Does a sum of classical squares stay positive?

(a) On the line, with [x, p] = i, let H be the Weyl-ordered operator with the symbol h = (2x² + p²)² + (1/2)(x²)². Prove or refute the claim H ≥ 0, and enclose E₀, the infimum of ⟨H⟩.
(b) As in (a), with h = (2x² + p²)² + (x²)².

Bounds are rounded outwards (lower ones down, upper ones up). Gaps and percentages come from the rounded numbers as printed.

(a) Expanded, h = 9x⁴/2 + 4x²p² + p⁴. Weyl ordering turns x²p² into px²p − 1/2. So H = p⁴ + 4px²p + (9/2)x⁴ − 2.

H is real, so take ψ real. Products are reduced by parts: ∫fψψ′ = −½∫f′ψ², ∫fψ′ψ″ = −½∫f′ψ′² and ∫fψψ″ = ∫(½f″ψ² − fψ′²).

The squares
  ‖ψ″ − 2x²ψ + (17/12)ψ‖² = ⟨p⁴ + 4px²p − (17/6)p² + 4x⁴ − (17/3)x² − 287/144⟩
  (1/2)‖x²ψ − (1/2)ψ‖² = ⟨(1/2)x⁴ − (1/2)x² + 1/8⟩
  (17/6)‖ψ′ + (25/17)xψ‖² = ⟨(17/6)p² + (625/102)x² − 25/6⟩
  (2/51)‖xψ‖² = ⟨(2/51)x²⟩
add up to ⟨H − 581/144⟩, so E₀ ≥ 581/144 > 4.034.

Mixing xψ′ into the squares does better:
  ‖ψ″ + (21/10)x²ψ + (57/20)xψ′ + (29/20)ψ‖² = ⟨p⁴ + (1569/400)px²p − (23/4)p² + (441/100)x⁴ − (2373/200)x² + 217/100⟩
  (9/100)‖x²ψ + (13/18)xψ′ − (1/2)ψ‖² = ⟨(169/3600)px²p + (9/100)x⁴ − (57/200)x² + 11/200⟩
  (11/360)‖xψ′‖² = ⟨(11/360)px²p⟩
  (23/4)‖ψ′ + (167/115)xψ‖² = ⟨(23/4)p² + (27889/2300)x² − 167/20⟩
  (14/575)‖xψ‖² = ⟨(14/575)x²⟩
These add up to ⟨H − 33/8⟩, so E₀ ≥ 33/8 = 4.125.

The state e^(−3x²/4) has ⟨p⁴⟩ = 27/16, ⟨px²p⟩ = 3/4 and ⟨x⁴⟩ = 1/3, so E₀ ≤ 27/16 + 3 + 3/2 − 2 = 67/16 < 4.188.

So 4.125 ≤ E₀ ≤ 4.188, a gap of 1.5% of |E₀|. Numerically (uncertified) E₀ ≈ 4.1815. On the same scale the lower bounds 4.034 and 4.125 miss it by 3.5% and 1.4%, and the upper by 0.16%. The claim holds here. It can fail: the symbol x²p² gives px²p − 1/2, whose infimum is −1/4.

(b) Expanded, h = 5x⁴ + 4x²p² + p⁴. So H = p⁴ + 4px²p + 5x⁴ − 2.

The squares
  ‖ψ″ − 2x²ψ + (4/3)ψ‖² = ⟨p⁴ + 4px²p − (8/3)p² + 4x⁴ − (16/3)x² − 20/9⟩
  ‖x²ψ − (1/3)ψ‖² = ⟨x⁴ − (2/3)x² + 1/9⟩
  (8/3)‖ψ′ + (3/2)xψ‖² = ⟨(8/3)p² + 6x² − 4⟩
add up to ⟨H − 37/9⟩, so E₀ ≥ 37/9 > 4.1111.

The state e^(−3x²/4) has ⟨p⁴⟩ = 27/16, ⟨px²p⟩ = 3/4 and ⟨x⁴⟩ = 1/3, so E₀ ≤ 27/16 + 3 + 5/3 − 2 = 209/48 < 4.3542.

So 4.1111 ≤ E₀ ≤ 4.3542, a gap of 5.6% of |E₀|. Numerically (uncertified) E₀ ≈ 4.35218. On the same scale the lower bound misses it by 5.5%, and the upper by 0.046%. The claim holds here.